Magnetization curves of an Ising model on the bcc lattice, with J₁, J₃, J₄ and J₅

The infinite bcc lattice consists of the integer points (x, y, z) with all three coordinates even or all odd, with metric R² = x² + y² + z². Each site has a spin σ = ±1, and H = Σ J σᵢσⱼ, counting each pair once, with couplings labelled by symmetry class.

class | R² | example | pairs per site
1 | 3 | (0,0,0) to (1,1,1) | 4
3 | 8 | (0,0,0) to (2,2,0) | 6
4 | 11 | (0,0,0) to (3,1,1) | 12
5 | 12 | (0,0,0) to (2,2,2) | 4

Bound the least energy per site E₀ at each magnetization M from 0 to 1, for (J₁, J₃, J₄, J₅) = (4, −2, 3, 4), (12, 6, 2, 1), (12, 6, 9, −13), (3, 3, −2, −3), (20, 5, 6, 9) and (4, 1, 2, 4).

With spatial averages M = ⟨σ⟩ and C = ⟨σᵢσⱼ⟩, the energy per site is E = 4J₁C₁ + 6J₃C₃ + 12J₄C₄ + 4J₅C₅. An inequality that holds in every state of a small cluster can be averaged over all the cluster's symmetry images. That makes it a linear constraint on these moments in any configuration, periodic or not. Below, a, b, c, … are the values on a cluster's sites, in order, and brackets give the classes of their pairs. Coexisting domains of two structures attain the chord between their points (M, E). Kanamori's method proves a chord to be E₀ by writing E minus the chord as a sum of nonnegative terms.

For (4, −2, 3, 4), E = 16C₁ − 12C₃ + 36C₄ + 16C₅. A search of periodic cells suggests these structures, with moments (M, C₁, C₃, C₄, C₅):
I: σ = −1 only where x ≡ 0 mod 2 (2-site cell, B2 order); (0, −1, 1, −1, 1); E = −48
II: σ = −1 only where x + y + z ≡ 0 mod 4 (4-site cell, D0₃ order); (1/2, 0, 1, 0, 0); E = −12
III: σ = +1 everywhere; (1, 1, 1, 1, 1); E = 56

On the pair a (0,0,0), b (3,1,1) [in class 4], L₁ = ⟨(1−a)(1−b)⟩ = 1 − 2M + C₄ ≥ 0.
On (0,0,0), (1,1,1) [in class 1], L₂ = ⟨(1−a)(1−b)⟩ = 1 − 2M + C₁ ≥ 0.
On the tetrahedron a (1,1,−1), b (0,2,0), c (−1,−1,1), d (2,0,2) [ab in class 1; ad, bc, cd in 4; ac, bd in 5], ⟨(a+b+c+d−1)²⟩ = 5 − 8M + 2C₁ + 6C₄ + 4C₅ ≥ 1, as the sum is odd, so L₃ = 2 − 4M + C₁ + 3C₄ + 2C₅ ≥ 0.
Chord I–II is exact, as E − (72M − 48) = 12L₁ + 8L₂ + 8L₃ + 12(1 − C₃) ≥ 0.
On (0,0,0), (2,2,2) [in class 5], L₄ = ⟨(1−a)(1−b)⟩ = 1 − 2M + C₅ ≥ 0.
Chord II–III is exact, as E − (136M − 80) = 36L₁ + 16L₂ + 16L₄ + 12(1 − C₃) ≥ 0.

So in a field, with energy E − hM, M = 0 for 0 < h < 72, M = 1/2 for 72 < h < 136 and M = 1 for h > 136. A linear program at fixed M also bounds E₀, starting from the range that the one-site moment leaves each term alone (Fréchet's inequalities). The table gives its bound at the M of I and II as larger clusters are admitted, and the worst gap there, relative to the 48 by which I beats a random arrangement with the same M, which has E = 0.

M | 0 | 1/2 | gap
each term alone (Fréchet) | −80 | −12 | 67%
plus L on ≤ 4 sites | −48 | −12 | 0

For (12, 6, 2, 1), E = 48C₁ + 36C₃ + 24C₄ + 4C₅. The candidates are:
I: M = 0, E = −32
IV: σ = −1 only where z ≡ 0 mod 3 (3-site cell, C11b order); (1/3, −1/3, 1/9, 1/9, −1/3); E = −32/3
V: σ = −1 only where z ≡ 0 mod 4 (4-site cell); (1/2, 0, 1/3, 0, 0); E = 12
VI: σ = −1 only where 3x − z ≡ 0 mod 12 (6-site cell); (2/3, 1/3, 1/3, 4/9, 1/3); E = 40
VII: σ = −1 only at (0,0,0), with periods (2,0,0), (0,4,0), (0,0,4) (8-site cell); (3/4, 1/2, 1/2, 1/2, 1/2); E = 56
III: M = 1, E = 112

On the octahedron a (1,1,−1), b (2,0,0), c (0,2,0), d (1,−1,1), e (−1,1,1), f (0,0,2) [ab, ac, bd, ce, df, ef in 1; ad, ae, bc, bf, cf, de in 3; af, be, cd in 4], ⟨(a+b+c+d+e+f−1)²⟩ = 7 − 12M + 12C₁ + 12C₃ + 6C₄ ≥ 1, so L₅ = 1 − 2M + 2C₁ + 2C₃ + C₄ ≥ 0.
Chord I–IV is exact, as E − (64M − 32) = 10L₂ + 2L₃ + 18L₅ ≥ 0.
On the sites of L₅, ⟨(a+b+c+d+e+f−3)²⟩ = 15 − 36M + 12C₁ + 12C₃ + 6C₄ ≥ 1, so L₆ = 7 − 18M + 6C₁ + 6C₃ + 3C₄ ≥ 0.
Chord IV–V is exact, as E − (136M − 56) = 10L₂ + 2L₃ + 6L₆ ≥ 0.
On a (1,1,−1), b (0,0,0), c (2,2,0), d (1,−1,1), e (−1,1,1), f (2,0,2), g (0,2,2) [ab, ac, bd, be, df, eg in 1; ad, ae, bc, bf, bg, cf, cg, de, fg in 3; af, ag, cd, ce, dg, ef in 4], ⟨(a+b+c+d+e+f+g−4)²⟩ = 23 − 56M + 12C₁ + 18C₃ + 12C₄ ≥ 1, so L₇ = 11 − 28M + 6C₁ + 9C₃ + 6C₄ ≥ 0.
Chord V–VI is exact, as E − (168M − 72) = 24L₂ + 4L₄ + 4L₇ ≥ 0.
On (0,0,0), (2,2,0) [in class 3], L₈ = ⟨(1−a)(1−b)⟩ = 1 − 2M + C₃ ≥ 0.
Chord VI–VII is not proved: E − (192M − 624/7) = (72/7)L₁ + (240/7)L₂ + 4L₄ + (16/7)L₇ + (108/7)L₈ ≥ 0 falls 8/7 short, at moments (5/7, 3/7, 3/7, 3/7, 3/7) for which no structure was found.
Chord VII–III is exact, as E − (224M − 112) = 24L₁ + 48L₂ + 4L₄ + 36L₈ ≥ 0.
So M = 0 for 0 < h < 64, M = 1/3 for 64 < h < 136, M = 1/2 for 136 < h < 168 and M = 1 for h > 224. This leaves out the structures next to an unproved chord. At M = 0 the linear program's bound, with Fréchet's inequalities always kept, drops from −32 to −40 without L₃ and −56 without L₅. No other single L matters there.

For (12, 6, 9, −13), E = 48C₁ + 36C₃ + 108C₄ − 52C₅. The candidates are:
I: M = 0, E = −172
VIII: σ = −1 only at (0,0,0), (2,0,0), (0,2,0), with periods (2,2,2), (2,−2,2), (−2,2,2) (8-site cell); (1/4, −1/2, 1/2, −1/2, 1); E = −112
IX: σ = −1 only at (0,0,0), with periods (0,2,0), (2,0,2), (2,0,−2) (4-site cell); (1/2, 0, 1/3, 0, 1); E = −40
X: σ = −1 only at (0,0,0), with periods (2,2,2), (2,−2,2), (−2,2,2) (8-site cell); (3/4, 1/2, 1/2, 1/2, 1); E = 44
III: M = 1, E = 140

Chord I–VIII is exact, as E − (240M − 172) = 90L₁ + 12L₂ + 18L₅ + 52(1 − C₅) ≥ 0.
On a (1,1,−1), b (0,0,0), c (2,0,0), d (0,2,0), e (1,−1,1), f (1,1,1), g (3,1,1), k (0,0,2), l (2,2,2) [ab, ac, ad, be, bf, ce, cf, cg, df, ek, fk, fl, gl in 1; af, bc, bd, bk, ef, fg in a further class 2, with R² = 4; ae, ag, cd, ck, cl, dk, dl, eg, kl in 3; ak, al, bg, de, dg, el, gk in 4; bl in 5], ⟨(a−b+c+d+e+f+g+k+2l−3)²⟩ = 21 − 48M + 18C₁ + 24C₃ + 14C₄ − 4C₅ ≥ 1, so L₉ = 10 − 24M + 9C₁ + 12C₃ + 7C₄ − 2C₅ ≥ 0.
Chord VIII–IX is exact, as E − (288M − 184) = 87L₁ + 21L₂ + 3L₉ + 46(1 − C₅) ≥ 0.
On the sites of L₉, ⟨(a−b+c+d+e+f+g+k+2l−5)²⟩ = 37 − 80M + 18C₁ + 24C₃ + 14C₄ − 4C₅ ≥ 1, so L₁₀ = 18 − 40M + 9C₁ + 12C₃ + 7C₄ − 2C₅ ≥ 0.
Chord IX–X is exact, as E − (336M − 208) = 87L₁ + 21L₂ + 3L₁₀ + 46(1 − C₅) ≥ 0.
Chord X–III is exact, as E − (384M − 244) = 108L₁ + 48L₂ + 36L₈ + 52(1 − C₅) ≥ 0.
So M = 0 for 0 < h < 240, M = 1/4 for 240 < h < 288, M = 1/2 for 288 < h < 336, M = 3/4 for 336 < h < 384 and M = 1 for h > 384. At M = 0 the linear program's bound drops from −172 to −184 without L₅. No other single L matters there.

For (3, 3, −2, −3), E = 12C₁ + 18C₃ − 24C₄ − 12C₅. The candidates are:
XI: σ = −1 only where x − z ≡ 0 mod 4 (2-site cell); (0, 0, −1/3, 0, 1); E = −18
XII: σ = −1 only at (0,0,0), with periods (1,1,1), (−1,3,−1), (−1,−1,3) (4-site cell); (1/2, 1/4, 0, 1/4, 1); E = −15
III: M = 1, E = −6

On the regular tetrahedron a (0,0,0), b (2,2,0), c (2,0,2), d (0,2,2) [all pairs in class 3], ⟨(a+b+c+d−1)²⟩ = 5 − 8M + 12C₃ ≥ 1, so L₁₁ = 1 − 2M + 3C₃ ≥ 0.
On a (0,0,−2), b (−1,−1,−1), c (1,1,−1), d (0,−2,0), e (−2,0,0), f (0,0,0), g (2,0,0), k (0,2,0), l (−1,−1,1), m (1,1,1), o (0,0,2), add these lines, whose means follow the arrows:
  −2(a + d + e + g + k + o) − 4f → −16M
  7(lo + mo) + ab + ac + bd + be + cg + ck + dl + el + gm + km → 24C₁
  6(bc + lm) + 2(de + gk) + ad + ae + ag + ak + do + eo + go + ko → 24C₃
  −(al + am + bg + bk + cd + ce + dm + em + gl + kl) − 7(bo + co) → −24C₄
  −8(bm + cl) → −16C₅
  2(af + df + ef + fg + fk + fo) − 6(bl + cm) → 0, in class 2
Over 2¹¹ states the least sum is −24, so L₁₂ = 3 − 2M + 3C₁ + 3C₃ − 3C₄ − 2C₅ ≥ 0.
On a (0,0,0), b (2,0,0), c (0,2,0), d (2,2,0), e (1,−1,1), f (−1,1,1), g (3,1,1), k (1,3,1), l (0,0,2), m (2,2,2), o (1,1,3), add:
  5(lo + mo) + el + fl + gm + km − (be + bg + cf + ck) → 10C₁
  6ad + 4lm + 2bc + ef + eo + fo + gk + go + ko → 18C₃
  −(bf + bk + ce + cg + em + fm + gl + kl) − 2(ag + ak + bo + co + de + df) − 7(ao + do) → −34C₄
  −7(am + dl) → −14C₅
  2(ab + ac + bd + cd) − 4(al + dm) → 0, in class 2
Over 2¹¹ states the least sum is −20, so L₁₃ = 10 + 5C₁ + 9C₃ − 17C₄ − 7C₅ ≥ 0.
Chord XI–XII is exact, as E − (6M − 18) = (2/3)L₁₁ + (7/3)L₁₂ + L₁₃ + (1/3)(1 − C₅) ≥ 0.
On the tetrahedron a (−1,−1,−1), b (2,0,0), c (0,2,0), d (1,1,1) [bd, cd in 1; bc in 3; ab, ac in 4; ad in 5], ⟨(b+c+d−a−1)²⟩ = 5 − 4M + 4C₁ + 2C₃ − 4C₄ − 2C₅ ≥ 1, so L₁₄ = 2 − 2M + 2C₁ + C₃ − 2C₄ − C₅ ≥ 0.
Chord XII–III is exact, as E − (18M − 24) = (11/2)L₈ + L₁₃ + (7/2)L₁₄ + (3/2)(1 − C₅) ≥ 0.
So M = 0 for 0 < h < 6, M = 1/2 for 6 < h < 18 and M = 1 for h > 18. At M = 0 the linear program's bound drops from −18 to −56/3 without L₁₁, −394/21 without L₁₂ and −30 without L₁₃. No other single L matters there.

For (20, 5, 6, 9), E = 80C₁ + 30C₃ + 72C₄ + 36C₅. The candidates are:
I: M = 0, E = −86
XIII: σ = −1 only at (0,0,0), (0,2,0), (0,0,2), with periods (2,0,0), (0,4,0), (0,0,4) (8-site cell); (1/4, −1/2, 1/2, −1/2, 1/2); E = −43
IV: M = 1/3, E = −82/3
V: M = 1/2, E = 10
VII: M = 3/4, E = 109
III: M = 1, E = 218

Chord I–XIII is exact, as E − (172M − 86) = 3L₁ + 32L₂ + 18L₃ + 15L₅ ≥ 0.
On the sites of L₇, ⟨(a+b+c+d+e+f+g−2)²⟩ = 11 − 28M + 12C₁ + 18C₃ + 12C₄ ≥ 1, so L₁₅ = 5 − 14M + 6C₁ + 9C₃ + 6C₄ ≥ 0.
Chord XIII–IV is exact, as E − (188M − 90) = 38L₂ + 18L₃ + 6L₅ + 2L₁₅ ≥ 0.
On a cluster of 10 sites, optimized weights (not listed), checked on all 2¹⁰ states, give L₁₆ = 17 − 44M + 15C₁ + 15C₃ + 9C₄ ≥ 0.
Chord IV–V is exact, as E − (224M − 102) = 32L₂ + 18L₃ + 2L₁₆ ≥ 0.
Chord V–VII is not proved: E − (396M − 1326/7) = (384/7)L₁ + (440/7)L₂ + 36L₄ + (20/7)L₇ + (30/7)L₈ ≥ 0 falls 10/7 short, at moments (5/7, 3/7, 3/7, 3/7, 3/7) for which no structure was found.
Chord VII–III is exact, as E − (436M − 218) = 72L₁ + 80L₂ + 36L₄ + 30L₈ ≥ 0.
So M = 0 for 0 < h < 172, M = 1/4 for 172 < h < 188, M = 1/3 for 188 < h < 224 and M = 1 for h > 436. This leaves out the structures next to an unproved chord. At M = 0 the linear program's bound drops from −86 to −158 without L₃ and −286/3 without L₅. No other single L matters there.

For (4, 1, 2, 4), E = 16C₁ + 6C₃ + 24C₄ + 16C₅. The candidates are:
I: M = 0, E = −18
XIV: σ = −1 only at (1,1,−1), (0,0,0), (0,0,2), (1,1,3), (3,1,3), (0,0,6), with periods (0,2,0), (4,0,0), (1,1,7) (14-site cell); (1/7, −1/7, −5/21, 1/21, −5/7); E = −14
IV: M = 1/3, E = −22/3
V: M = 1/2, E = 2
VII: M = 3/4, E = 31
III: M = 1, E = 62

On (0,0,0), (1,1,1), (2,2,2) [ab, bc in 1; ac in 5], (a+b+c)² ≥ 1 gives L₁₇ = 1 + 2C₁ + C₅ ≥ 0.
On a (−1,−1,−1), b (1,1,−1), c (0,0,0), d (2,0,0), e (0,2,0), f (1,−1,1), g (−1,1,1), k (1,1,1), l (0,0,2), m (2,2,2), add:
  −2(a + b + d + e + f + g + l + m) → −16M
  2(bd + be + df + eg + fl + gl) − (ac + km) → 10C₁
  2(ab + af + ag + bf + bg + de + dl + dm + el + em + fg + lm) → 24C₃
  2(ad + ae + al + bl + bm + dg + ef + fm + gm) → 18C₄
  ak + cm → 2C₅
Over 2¹⁰ states the least sum is −10, so L₁₈ = 5 − 8M + 5C₁ + 12C₃ + 9C₄ + C₅ ≥ 0.
On a (1,−1,−1), b (−1,1,−1), c (0,0,0), d (2,0,0), e (0,2,0), f (2,2,0), g (−1,−1,1), k (1,1,1), l (3,1,1), m (1,3,1), o (0,0,2), p (2,0,2), r (0,2,2), s (1,1,3), add:
  −(a + b + d + e + f + g + l + m + o + p + r + s) → −12M
  2ck + ac + ad + bc + be + cg + dl + em + fk + fl + fm + go + kp + kr + lp + mr + os + ps + rs → 20C₁
  ab + ag + ak + bg + bk + cf + cp + cr + de + do + eo + fp + fr + gk + pr → 15C₃
  ae + af + ao + ap + bd + bf + bo + br + dg + dm + ds + eg + el + es + gp + gr + lo + mo → 18C₄
  2(al + bm + gs) + dr + ep + fo → 9C₅
Over 2¹⁴ states the least sum is −14, so L₁₉ = 14 − 12M + 20C₁ + 15C₃ + 18C₄ + 9C₅ ≥ 0.
On a cluster of 18 sites, optimized weights (not listed), checked on all 2¹⁸ states, give L₂₀ = 197 − 220M + 267C₁ + 189C₃ + 249C₄ + 130C₅ ≥ 0.
Chord I–XIV is not proved: E − (28M − 253/14) = (11/2)L₃ + (17/14)L₁₇ + (1/56)L₁₈ + (9/56)L₁₉ + (1/56)L₂₀ ≥ 0 falls 1/14 short, at moments (5/56, −1/8, −5/21, −1/168, −3/4) for which no structure was found.
Chord XIV–IV is exact, as E − (35M − 19) = 7L₃ + (1/2)L₄ + 3L₅ + (3/2)L₁₇ ≥ 0.
Chord IV–V is exact, as E − (56M − 26) = 3L₂ + 7L₃ + 2L₄ + L₆ ≥ 0.
Chord V–VII is not proved: E − (116M − 394/7) = (144/7)L₁ + (88/7)L₂ + 16L₄ + (4/7)L₇ + (6/7)L₈ ≥ 0 falls 2/7 short, at moments (5/7, 3/7, 3/7, 3/7, 3/7) for which no structure was found.
Chord VII–III is exact, as E − (124M − 62) = 24L₁ + 16L₂ + 16L₄ + 6L₈ ≥ 0.
So M = 1/3 for 35 < h < 56 and M = 1 for h > 124. This leaves out the structures next to an unproved chord. At M = 0 the linear program's bound drops from −18 to −308/9 without L₃, −142/7 without L₁₇ and −1214/67 without L₁₉. No other single L matters there.

The searches whose results were kept took 4 s.